Boundary terms in a cluster bound for the spinless t–V model on the trimerized chain at n = 1/2

Spinless fermions move on an infinite one-dimensional lattice with sites A, B and C in each cell. Each cell's bonds, with the far end's cell offset in brackets, are of two types:
  α (in trimers): A–B, B–C, with t = 1, V = 2
  β (between trimers): C–A(1), with t = 0.8, V = 1.6
Each site has two bonds.

  H = Σ_bonds [−t T_ij + V q_i q_j],

with T_ij = c†_i c_j + h.c. and q_i = n_i − ½. There are n = 1/2 fermions per site, or 3/2 per cell, and e is the ground-state energy per site.

Take the cluster B0 C0 A1 B1 C1 A2, with sites numbered 1 to 6 in that order. Sites are named by position, so B1 is site B of cell 1. Which equalities between the means of equivalent operators raise its lower bound on e most, starting from equal weights?

Bounds are rounded outwards (lower ones down, upper ones up). Gaps and percentages come from the printed numbers.

Averaging a ground state over the lattice's symmetries keeps its energy and gives equivalent terms equal means. The equivalent sites are A ~ C. So if a cluster operator h has the same total coefficient, for each type of term, as one cell of H, then 3e = ⟨h⟩, which is at least the lowest level λ of h over all sectors of particle number. Particle–hole symmetry makes a chemical potential unnecessary. A cluster's means refer to the lowest state of h, or to a mixture if there are several. The cluster has the bonds α 12 34 45, β 23 56. Equal weights give
  h = −(2/3)(T_12 + T_34 + T_45) − 0.4(T_23 + T_56) + (4/3)(q_1 q_2 + q_3 q_4 + q_4 q_5) + 0.8(q_2 q_3 + q_5 q_6),
and e ≥ −0.9536. The largest sector has 20 states. Some of the means that should agree are (uncertified)
  T_12 0.958, T_34 0.820, T_45 0.447;
  q_1 q_2 −0.239, q_3 q_4 −0.205, q_4 q_5 −0.112;
  T_23 0.216, T_56 0.843;
  q_2 q_3 −0.054, q_5 q_6 −0.211.

Upper bounds come from trial states. Uncorrelated sites, filled at random, have energy 0. A Hartree–Fock state in a doubled cell (densities that differ by up to 0.54 on equivalent sites) gives e ≤ −0.8099. Matrix-product states of bond dimension 16 and 40 give e ≤ −0.8297 and −0.8298. A gap is the distance from a lower bound to −0.8298, relative to the energy 0.8298 gained over the uncorrelated sites.

If operators F and G are equivalent in the lattice, a multiple of F − G may be added to h, and the best one forces ⟨F⟩ = ⟨G⟩. For the five types of operator whose means disagree most, among simple ones on up to three orbitals, imposing just the most violated relation gives
  T_56 − T_23, with mean 0.627: e ≥ −0.8987;
  T_12 − T_45, with mean 0.511: e ≥ −0.8974;
  T_25 − T_36, with mean 0.373: e ≥ −0.9326;
  q_2 q_3 − q_5 q_6, with mean 0.157: e ≥ −0.9076;
  q_4 q_5 − q_1 q_2, with mean 0.127: e ≥ −0.9065.
Each step below makes such trials and keeps the best, reoptimizing all coefficients. An arrow is a translation, and ~ another symmetry.
step | F | G | their sites | ⟨F⟩, ⟨G⟩ before | both after | lower bound | its rise as a share of the starting gap
1 | T_12 | T_45 | B0 C0 → B1 C1 | 0.958, 0.447 | 0.734 | −0.8974 | 45%
2 | T_25 | T_36 | C0 C1 ~ A1 A2 | −0.127, −0.485 | −0.282 | −0.8810 | 13%
3 | q_4 q_5 | q_1 q_2 | B1 C1 → B0 C0 | −0.150, −0.192 | −0.165 | −0.8758 | 4.2%
4 | q_2 q_5 | q_3 q_6 | C0 C1 ~ A1 A2 | −0.075, −0.099 | −0.084 | −0.8737 | 1.7%

Steps 2 and 4 bring in operators that h did not contain. Rounded to three decimals, the final certificate adds to h
  0.333(T_12 − T_45) + 0.182(T_25 − T_36) + 0.667(q_4 q_5 − q_1 q_2) + 0.524(q_2 q_5 − q_3 q_6).
With 0, 1, 2, … fermions the lowest levels are about 1.40, −1.42, −2.56, −2.621, −2.56, −1.42, 1.40. The proved minimum gives e ≥ −2.6211/3 = −0.8737.

Optimizing the weights of H's terms imposes 6 relations and gives −0.8737. Whole families add next to nothing to that. The trials were of T_ij, q_i q_j and q_k T_ij, alone and in combination.

The gap 0.0439 of the best bound splits among the terms of H by the difference of their uncertified means:
term | coefficient per site | mean in the bound | in the best trial state | part of the gap
T_ij on α bonds | −2/3 | 0.638 | 0.615 | 0.015
q_i q_j on α bonds | 4/3 | −0.160 | −0.154 | 0.008
T_ij on β bonds | −4/15 | 0.588 | 0.537 | 0.014
q_i q_j on β bonds | 8/15 | −0.147 | −0.134 | 0.007

Result: −0.8737 ≤ e ≤ −0.8298, a gap of 5.3%. The lower bound comes from step 4, as worked above. The best mean-field energy found, −0.8099, is too high by 0.0199 to 0.0638.